Is there a gap in a qutrit chain with the move 02 ↔ 11?

Each site of an infinite chain has the states |0⟩, |1⟩, |2⟩, and H = Σhᵢ, where hᵢ acts on 2 consecutive sites as P₁ + (1/2)P₂, with orthogonal projectors on
P₁: 3|02⟩ − |11⟩
P₂: the span of |12⟩, |21⟩
Bound Δ, the infimum of the positive spectrum over all finite defects and domain walls between zero-energy states.

All bounds are rounded outwards (lower ones down, upper ones up). The percentage width comes from the printed bounds.

The moves conserve the count N(1) + 2N(2). Up to period 3, the repeating patterns on which no term acts are 0, 2, 01 and 001.

Upper bounds. H maps a finite defect in such patterns only to other shapes and positions of it, and any positive level among these is at least Δ. A search of thousands of defects for low levels gave these examples:
- …000 2 000… and …000 11 000… form a closed class, which stays in place. On it 10H = [[9,−3], [−3,1]]. Here there is 1 zero mode, and the next level is 1.
- …000 222… and …000 11 222… form a closed class, which stays in place. On it 10H = [[9,−3], [−3,6]]. Here the lowest level is (15 − 3√5)/20 ≤ 0.4146.
- …000 21 000…, …000 111 000… and …000 102 000… form a closed class, which stays in place. On it 10H = [[14,−3,0], [−3,2,−3], [0,−3,9]]. Here the lowest level is at most 0.0307355, a root of 200x³ − 500x² + 308x − 9.

On 3 sites, h₁+h₂ splits the strings on which it acts into connected classes:
002 011 (and 1 more with this spectrum): [[9,−3], [−3,1]]/10, eigenvalues 0, 1
012 (and 4 more with this spectrum): 1/2
021 102 111: [[14,0,−3], [0,9,−3], [−3,−3,2]]/10, characteristic polynomial 200x³ − 500x² + 308x − 9, eigenvalues 0.0307, 0.989, 1.48
022 112 (and 1 more with this spectrum): [[9,−3], [−3,6]]/10, characteristic polynomial 20x² − 30x + 9, eigenvalues (15 − 3√5)/20, (15 + 3√5)/20
121 (and 1 more with this spectrum): 1

A short certificate, checked exactly, is M = 0.25{h₁,h₂} + 0.579{h₂,h₃} + 0.171{h₃,h₄} + {h₁,h₃} + {h₁,h₄} + ΣᵢΣ_P aᵢ(P) g(P) Pᵢ ≥ 0, where h = Σg(P) P:
projector | g | a₁, a₂, a₃, a₄ | g − Σa
P₁ | 1 | 0.228, 0.557, 0.19, 0.014 | 0.011
P₂ | 1/2 | 0.006, 0.125, 0.28, 0.078 | 0.011
The anticommutators have total weight 1 at each distance up to 3, as in H², and farther terms commute and have products ≥ 0. So the translates of M add up to at most H² − 0.011H, and Δ ≥ 0.011.

Lower bounds. Let εₘ be the least nonzero level of m consecutive terms with open ends. Terms more than 1 apart commute, so their products are ≥ 0, and ‖h‖ ≤ 1. Squaring the block and adding its translates, as Knabe did, then gives Δ ≥ (mεₘ − 1)/(m − 1), which no length below makes positive. More flexibly, a semidefinite program makes Σᵢⱼhᵢhⱼ/(m − |i − j|) − γΣhᵢ/m + Y⊗1 − 1⊗Y ≥ 0 on the block, where Y acts on the excited states of m − 1 terms, within each class of strings that they connect. Over all translates Y cancels and only distant products are missing, so H² ≥ γH and Δ ≥ γ.
m | largest matrix | εₘ ≥ | in the class of | unknowns in Y | γ | seconds
2 | 3 | 0.0307 | 021 | 3 | fails (≈ −0.19) | 0.02
3 | 5 | 0.0307 | 0021 | 21 | 0.0307354 | 0.1
4 | 8 | 0.0307 | 00021 | – | not run | 0.05
5 | 13 | 0.0307 | 000021 | – | not run | 0.2
6 | 21 | 0.0307 | 0000021 | – | not run | 0.4
7 | 34 | 0.0307 | 00000021 | – | not run | 1

What mattered at m = 3. Each version of that inequality is limited by a worst block state (uncertified), whose products at distance 0, 1, … add up to about the best γ, in units of its energy. With Y = 0 it has 19, 50, 31% of its energy on successive terms (averaged over degenerate states), whereas Y forces equal shares.
version | % of its energy in the leading parts of h | products by distance | γ
Y = 0 | P₂: 61, P₁: 39 | 0.693, −0.987, ≈0 | none
no products beyond distance 1 | P₂: 67, P₁: 33 | 0.6655, −0.6347 | 0.0307354
full | P₂: 67, P₁: 33 | 0.6655, −0.6347, ≈0 | 0.0307354

So 0.0307354 ≤ Δ ≤ 0.0307355, a width of under 0.001% of the upper bound.